Ising model on the sodalite net, with J₁, J₂, J₄, J₅ and J₆

The infinite sodalite net has sites (2,1,0), (1,2,0), (2,0,1), (0,2,1), (1,0,2), (0,1,2), repeated with periods (2,2,2), (2,−2,2) and (−2,2,2), with metric R² = x² + y² + z². Each site has a spin σ = ±1, and H = Σ J σᵢσⱼ, counting each pair once, with couplings labelled by symmetry class.

class | R² | example | pairs per site
1 | 2 | (2,1,0) to (1,2,0) | 2
2 | 4 | (2,−1,0) to (2,1,0) | 1
4 | 8 | (2,1,0) to (0,1,2) | 2
5 | 10 | (−2,1,0) to (1,2,0) | 4
6 | 12 | (1,2,0) to (−1,0,2) | 4

Bound the ground-state energy per site, E₀, for (J₁, J₂, J₄, J₅, J₆) = (4, 1, 1, −1, 1), (12, 5, 1, −5, 2), (−6, 3, −1, −6, 6), (−3, −1, 1, 2, −1) and (−20, −11, 3, 4, 1).

With spatial averages C = ⟨σᵢσⱼ⟩, the energy per site is E = 2J₁C₁ + J₂C₂ + 2J₄C₄ + 4J₅C₅ + 4J₆C₆. An inequality that holds in every state of a small cluster can be averaged over all the cluster's symmetry images. That makes it a linear constraint on these moments in any configuration, periodic or not. Below, a, b, c, … are the values on a cluster's sites, in order, and brackets give the classes of their pairs. Each step adds a constraint that the last optimum violates, and minimizes E again. The steps were picked from a wider search, with the final certificate known.

For (4, 1, 1, −1, 1), E = 8C₁ + C₂ + 2C₄ − 4C₅ + 4C₆. Term by term, E ≥ −19 at the moments (C₁, C₂, C₄, C₅, C₆) = (−1, −1, −1, 1, −1).
On the right triangle a (2,−1,0), b (2,1,0), c (0,1,2) [ab in class 2; bc in 4; ac in 6], ⟨(a+b+c)²⟩ = 3 + 2C₂ + 2C₄ + 2C₆ ≥ 1, as the sum is odd, so L₁ = 1 + C₂ + C₄ + C₆ ≥ 0. It was −2 at the last optimum; now linear programming gives E ≥ −17 at (−1, 1, −1, 1, −1).
On the triangle a (2,−1,0), b (2,1,0), c (1,2,0) [bc in 1; ab in 2; ac in 5], (b+c−a)² ≥ 1 gives L₂ = 1 + C₁ − C₂ − C₅ ≥ 0. It was −2; now E ≥ −15 at (−1, −1, 1, 1, −1).
On (2,−1,0), (2,1,0), (2,0,1) [ac, bc in 1; ab in 2], (a+b+c)² ≥ 1 gives L₃ = 1 + 2C₁ + C₂ ≥ 0. It was −2; now E ≥ −31/3 at (−1/3, −1/3, 1/3, 1, −1).
On (2,−1,0), (1,2,0), (3,2,0) [bc in 2; ab, ac in 5], (b+c−a)² ≥ 1 gives L₄ = 1 + C₂ − 2C₅ ≥ 0. It was −4/3; now E ≥ −10 at (−1/2, 0, 0, 1/2, −1).
On the tetrahedron a (2,1,0), b (−1,2,0), c (1,0,2), d (3,2,0) [da in 1; ab in 5; bc, cd in 6], one of a = b, b ≠ c, c ≠ d, d ≠ a must fail. Their failure rates obey (1 − C₅)/2 + 2(1 + C₆)/2 + (1 + C₁)/2 ≥ 1, or L₅ = 2 + C₁ − C₅ + 2C₆ ≥ 0. It was −1; now E ≥ −9 at (−1, 1, −1, −1, −1).
The certificate is E + 9 = 2L₁ + 3L₂ + 2L₃ + L₅, in which no term is negative. From above, a search of periodic cells suggests σ = −1 only at (1,2,0), (3,2,0), (2,0,1), (0,1,2), (0,3,2), (2,0,3), with periods (4,0,0), (0,4,0), (0,0,4) (12-site cell). Per cell 24 of 24, 0 of 12, 24 of 24, 48 of 48 and 48 of 48 pairs are antiparallel, which matches the optimum, so E₀ = −9.
Relative to the ordering energy (a uniformly random configuration’s energy minus this one’s), 9, the gap went 111%, 89%, 67%, 15%, 11%, 0, and dropping one constraint reopens it to 11% (L₁), 44% (L₂), 30% (L₃) or 11% (L₅). For general couplings the multipliers are 2J₄ on L₁, J₁ − J₂ + 2J₄ + 2J₅ on L₂, J₁ + 2J₅ on L₃, J₂ − J₁ − 2J₄ − 6J₅ on L₅ and 2J₁ − 2J₂ + 2J₄ + 12J₅ + 4J₆ on (1 + C₆). Varying J₅ alone, the proof holds for −1 ≤ J₅ ≤ −5/6.

For (12, 5, 1, −5, 2), E = 24C₁ + 5C₂ + 2C₄ − 20C₅ + 8C₆. With L₁ to L₅, E ≥ −27 at (−1/2, 0, −1/2, 1/2, −1/2).
On a (2,−1,0), b (2,1,0), c (1,2,0), d (3,2,0), e (1,0,2) [bc, bd in 1; ab, cd in 2; ae, be in a further class 3, with R² = 6; ce in 4; ac, ad in 5; de in 6], ⟨(b+c+d+e−a)²⟩ = 5 + 4C₁ + 2C₄ − 4C₅ + 2C₆ ≥ 1, so L₆ = 2 + 2C₁ + C₄ − 2C₅ + C₆ ≥ 0. It was −1; now E ≥ −25 at (−1/2, 0, 1/2, 1/2, −1/2).
On a (2,0,−1), b (2,1,0), c (1,2,0), d (0,2,1), e (1,0,2) [ab, bc, cd in 1; ac, bd, be, de in 3; ce in 4; ae in 5; ad in 6], ⟨(a+b+c+d−e)²⟩ = 5 + 6C₁ − 2C₄ − 2C₅ + 2C₆ ≥ 1, so L₇ = 2 + 3C₁ − C₄ − C₅ + C₆ ≥ 0. It was −1; now E ≥ −22 at (−1/2, 0, 0, 1/2, 0).
The certificate is E + 22 = (1/2)L₂ + (9/4)L₃ + (13/4)L₄ + 5L₆ + 3L₇. Take σ = −1 only at (1,0,−2), (2,0,−1), (−2,1,0), (−1,2,0), (1,2,0), (2,3,0), (0,−2,1), (2,0,1), (0,−1,2), (3,0,2), (0,1,2), (0,2,3), with periods (4,4,0), (4,0,4), (0,4,4) (24-site cell). Per cell 36 of 48, 12 of 24, 24 of 48, 24 of 96 and 48 of 96 pairs are antiparallel, which matches the optimum, so E₀ = −22.
Relative to the ordering energy, 22, the gap went 23%, 14%, 0, and dropping one constraint reopens it to 2.3% (L₂), 18% (L₃), 27% (L₄), 23% (L₆) or 14% (L₇). The simpler choice of σ = −1 only at (2,0,−1), (−1,2,0), (1,2,0), (2,3,0), (2,0,1), (0,−1,2), (3,0,2), (0,1,2), (0,2,3), with periods (2,2,2), (4,0,−4), (0,4,−4) (18-site cell) has moments (−2/3, 1/3, −1/3, 0, 0), so the certificate's nonzero terms are L₄ = 4/3, L₆ = 1/3 and L₇ = 1/3, and it lies (13/4)·(4/3) + 5·(1/3) + 3·(1/3) = 7 above the lower bound.

For (−6, 3, −1, −6, 6), E = −12C₁ + 3C₂ − 2C₄ − 24C₅ + 24C₆. With L₁ to L₇, E ≥ −59 at (1, 1, 1, 1, −1).
On the sites of L₁, (a−b+c)² ≥ 1 gives L₈ = 1 − C₂ − C₄ + C₆ ≥ 0. It was −2; now E ≥ −55 at (1, 1, −1, 1, −1).
On the tetrahedron a (1,0,−2), b (2,0,1), c (2,3,0), d (−1,2,0) [ab, bc, cd in 5; da in 6], one of a = b, b = c, c = d, d ≠ a must fail. Their failure rates obey 3(1 − C₅)/2 + (1 + C₆)/2 ≥ 1, or L₉ = 2 − 3C₅ + C₆ ≥ 0. It was −2; now E ≥ −137/3 at (1, −1/3, 1/3, 1/3, −1).
On the tetrahedron a (2,0,1), b (2,1,0), c (1,2,0), d (0,2,−1) [ab, bc, cd in 1; da in 6], one of a = b, b = c, c = d, d ≠ a must fail. Their failure rates obey 3(1 − C₁)/2 + (1 + C₆)/2 ≥ 1, or L₁₀ = 2 − 3C₁ + C₆ ≥ 0. It was −2; now E ≥ −113/3 at (1/3, −1/3, 1/3, 1/3, −1).
On a (0,2,−1), b (2,−1,0), c (2,1,0), d (1,2,0), e (3,2,0), f (1,0,2) [ad, cd, ce in 1; bc, de in 2; ac, bf, cf in 3; df in 4; ae, bd, be in 5; ef in 6; ab, af in a further class 7, with R² = 14], ⟨(2a+b+c−d−2e−f)²⟩ = 12 − 10C₁ + 6C₂ + 2C₄ − 14C₅ + 4C₆, so L₁₁ = 6 − 5C₁ + 3C₂ + C₄ − 7C₅ + 2C₆ ≥ 0. It was −2/3; now E ≥ −36 at (1/3, 0, 0, 1/3, −1).
On a (2,0,−1), b (0,2,−1), c (2,−1,0), d (2,1,0), e (3,2,0), f (2,0,1), g (1,0,2) [ac, ad, cf, de, df, fg in 1; af, cd in 2; ae, bd, cg, dg, ef in 3; ab in 4; ag, be, ce in 5; bf, eg in 6; bc, bg in 7], ⟨(2b+c+d+f−a−2e−g)²⟩ = 13 − 6C₁ − 4C₄ − 10C₅ + 8C₆ ≥ 1, so L₁₂ = 6 − 3C₁ − 2C₄ − 5C₅ + 4C₆ ≥ 0. It was −2/3; now E ≥ −103/3 at (1/3, 1/3, −1/3, 1/3, −1).
The certificate is E + 103/3 = 3L₁ + (23/6)L₉ + (3/2)L₁₀ + (5/2)L₁₂ + (17/3)(1 + C₆). Take σ = −1 only where x ≡ 0, 1 mod 4 (12-site cell). Per cell 8 of 24, 4 of 12, 16 of 24, 16 of 48 and 48 of 48 pairs are antiparallel, which matches the optimum, so E₀ = −103/3.
Relative to the ordering energy, 103/3, the gap went 72%, 60%, 33%, 9.7%, 4.9%, 0, and dropping one constraint reopens it to 1.9% (L₁), 3.8% (L₉), 4.4% (L₁₀) or 4.9% (L₁₂). As C₅ = 1/3 − (1/3)L₉ + (1/3)(1 + C₆), any configuration within ε of E₀ has 1/3 − (2/23)ε ≤ C₅ ≤ 1/3 + (1/17)ε.

For (−3, −1, 1, 2, −1), E = −6C₁ − C₂ + 2C₄ + 8C₅ − 4C₆. With L₁ to L₁₂, E ≥ −21 at (1, 1, −1, −1, 1).
On the sites of L₂, (a−b+c)² ≥ 1 gives L₁₃ = 1 − C₁ − C₂ + C₅ ≥ 0. It was −2; now E ≥ −19 at (1, −1, −1, −1, 1).
On the sites of L₄, (a+b+c)² ≥ 1 gives L₁₄ = 1 + C₂ + 2C₅ ≥ 0. It was −2; now E ≥ −43/3 at (1, −1/3, −1, −1/3, 1).
On the sites of L₃, (a+b−c)² ≥ 1 gives L₁₅ = 1 − 2C₁ + C₂ ≥ 0. It was −4/3; now E ≥ −13 at (1/2, 0, −1, −1/2, 1).
On the sites of L₁, (b+c−a)² ≥ 1 gives L₁₆ = 1 − C₂ + C₄ − C₆ ≥ 0. It was −1; now E ≥ −11 at (1/2, 0, 0, −1/2, 1).
On the tetrahedron a (1,0,−2), b (−1,2,0), c (2,3,0), d (2,0,1) [bc, cd, da in 5; ab in 6], one of a = b, b ≠ c, c ≠ d, d ≠ a must fail. Their failure rates obey (1 − C₆)/2 + 3(1 + C₅)/2 ≥ 1, or L₁₇ = 2 + 3C₅ − C₆ ≥ 0. It was −1/2; now E ≥ −10 at (1/2, 0, −1/2, −1/2, 1/2).
On (−1,2,0), (2,3,0), (2,0,1) [ab, bc in 5; ac in 7], (a+b+c)² ≥ 1 gives 1 + 2C₅ + C₇ ≥ 0. On a (1,0,−2), b (2,1,0), c (−1,2,0), d (1,2,0), e (2,0,1) [bd, be in 1; cd in 2; ab, de in 3; ad in 4; ae, bc in 5; ac in 6; ce in 7], ⟨(a−b−c+d+e)²⟩ = 5 − 4C₁ − 2C₂ + 2C₄ + 4C₅ − 2C₆ − 2C₇ ≥ 1, so 2 − 2C₁ − C₂ + C₄ + 2C₅ − C₆ − C₇ ≥ 0. Adding these two cancels C₇ and leaves L₁₈ = 3 − 2C₁ − C₂ + C₄ + 4C₅ − C₆ ≥ 0. It was −1; now E ≥ −9 at (3/5, 1/5, 1/5, −1/5, 1).
On a (0,2,−1), b (2,1,0), c (−1,2,0), d (2,3,0), e (2,0,1), f (−1,0,2), g (1,0,2), k (0,1,2), add these lines, whose means follow the arrows:
  −(be + fk + gk) − 2ac − 3eg → −8C₁
  bk → C₄
  3(cd + de) + ak + ef → 8C₅
  dk − 3(ae + cg) → −5C₆
  ab + ck − 2ad → 0, in class 3
  3ce + 2ag − (af + bf) − 3dg → 0, in class 7
Over 2⁸ states the least sum is −8, so L₁₉ = 8 − 8C₁ + C₄ + 8C₅ − 5C₆ ≥ 0. It was −16/5; now E ≥ −23/3 at (1/3, −1/3, −1, −1/3, 1/3).
On a (1,0,−2), b (2,1,0), c (−1,2,0), d (1,2,0), e (2,0,1) [bd, be in 1; cd in 2; ab, de in 3; ad in 4; ae, bc in 5; ac in 6; ce in 7], ⟨(a−b−c+d+e)²⟩ = 5 − 4C₁ − 2C₂ + 2C₄ + 4C₅ − 2C₆ − 2C₇ ≥ 1, so 2 − 2C₁ − C₂ + C₄ + 2C₅ − C₆ − C₇ ≥ 0. On a (2,−1,0), b (2,1,0), c (1,2,0), d (0,−1,2), e (−1,0,2) [bc, de in 1; ab in 2; ad in 4; ac in 5; bd, ce in 6; ae, be, cd in 7], ⟨(a−b+c+d−e)²⟩ = 5 − 4C₁ − 2C₂ + 2C₄ + 2C₅ − 4C₆ + 2C₇ ≥ 1, so 2 − 2C₁ − C₂ + C₄ + C₅ − 2C₆ + C₇ ≥ 0. Adding these two cancels C₇ and leaves L₂₀ = 4 − 4C₁ − 2C₂ + 2C₄ + 3C₅ − 3C₆ ≥ 0. It was −2/3; now E ≥ −22/3 at (1/6, 0, −1/6, −1/2, 1/2).
The certificate is E + 22/3 = (2/3)L₁₄ + (1/12)L₁₇ + (1/2)L₁₈ + (1/3)L₁₉ + (7/12)L₂₀. Take σ = −1 only where x − z ≡ 1, 2, 6, 7, 11, 13 mod 16 (24-site cell). Per cell 20 of 48, 12 of 24, 28 of 48, 72 of 96 and 24 of 96 pairs are antiparallel, which matches the optimum, so E₀ = −22/3.
Relative to the ordering energy, 22/3, the gap went 186%, 159%, 95%, 77%, 50%, 36%, 23%, 4.5%, 0, and dropping one constraint reopens it to 5.2% (L₁₄), 0.91% (L₁₇), 2.3% (L₁₈), 9.1% (L₁₉) or 4.5% (L₂₀). For general couplings the multipliers are (J₁ + 3J₂ + 8J₄)/3 on L₁₄, (11J₁ − 3J₂ − 11J₄ + 6J₅ − 30J₆)/12 on L₁₇, (2J₅ + 6J₆ − J₁ − J₂ − J₄)/2 on L₁₈, (−J₁ − 2J₄)/3 on L₁₉ and (5J₁ + 3J₂ + 19J₄ − 6J₅ − 18J₆)/12 on L₂₀. Varying J₆ alone, the proof holds for −7/6 ≤ J₆ ≤ −29/30.

For (−20, −11, 3, 4, 1), E = −40C₁ − 11C₂ + 6C₄ + 16C₅ + 4C₆. With L₁ to L₂₀, E ≥ −313/9 at (5/9, 1/9, −7/9, −1/3, −1/3).
On a (2,0,1), b (2,1,0), c (1,2,0), d (0,2,1) [ab, bc, cd in 1; da in 4], one of a = b, b = c, c = d, d ≠ a must fail. Their failure rates obey 3(1 − C₁)/2 + (1 + C₄)/2 ≥ 1, or L₂₁ = 2 − 3C₁ + C₄ ≥ 0. It was −4/9; now E ≥ −33 at (1/2, 0, −1/2, −1/2, −1/2).
On a (2,0,−1), b (2,1,0), c (3,2,0), d (0,2,1), e (1,0,2) [ab, bc in 1; ac, bd, be, de in 3; ae, cd in 5; ad, ce in 6], ⟨(a−b+c+d+e)²⟩ = 5 − 4C₁ + 4C₅ + 4C₆ ≥ 1, so L₂₂ = 1 − C₁ + C₅ + C₆ ≥ 0. It was −1/2; now E ≥ −157/5 at (3/5, 1/5, −1/5, −1/5, −1/5).
On a (2,0,−1), b (2,−1,0), c (2,1,0), d (1,2,0), e (3,2,0), f (2,0,1), g (1,0,2), k (3,0,2), add:
  −2ab − 5(ac + bf + cd + ce + fg + fk) → −32C₁
  4(de + gk) + af + bc → 10C₂
  4(dg + ek) → 8C₄
  ag + ak + bd + be → 4C₅
  4(dk + eg) → 8C₆
  3(ad + ae + bg + bk) − 3(cg + ck + df + ef) → 0, in class 3
Over 2⁸ states the least sum is −18, so L₂₃ = 9 − 16C₁ + 5C₂ + 4C₄ + 2C₅ + 4C₆ ≥ 0. It was −8/5; now E ≥ −91/3 at (2/3, 1/3, 0, 0, 0).
The certificate is E + 91/3 = (4/3)L₁₀ + (44/3)L₁₃ + (1/3)L₁₅ + (10/3)L₂₁ + (2/3)L₂₃. Take σ = −1 only where x − z ≡ 1, 2, 3 mod 8 (12-site cell). Per cell 4 of 24, 4 of 12, 12 of 24, 24 of 48 and 24 of 48 pairs are antiparallel, which matches the optimum, so E₀ = −91/3.
Relative to the ordering energy, 91/3, the gap went 15%, 8.8%, 3.5%, 0, and dropping one constraint reopens it to 2.2% (L₁₀), 24% (L₁₃), 0.43% (L₁₅), 4.5% (L₂₁) or 3.5% (L₂₃). For general couplings the multipliers are (6J₆ − J₁ − J₂ − 3J₄ − 6J₅)/3 on L₁₀, (18J₅ − J₁ − J₂ − 3J₄ − 6J₆)/6 on L₁₃, (5J₂ + 6J₅ − 7J₁ − 21J₄ − 42J₆)/12 on L₁₅, (3J₄ − J₁ − J₂ − 6J₅ − 6J₆)/3 on L₂₁ and (J₁ + J₂ + 3J₄ + 6J₅ + 6J₆)/12 on L₂₃. Varying J₆ alone, the proof holds for 1/3 ≤ J₆ ≤ 23/21.

The searches whose results were kept took 2 s.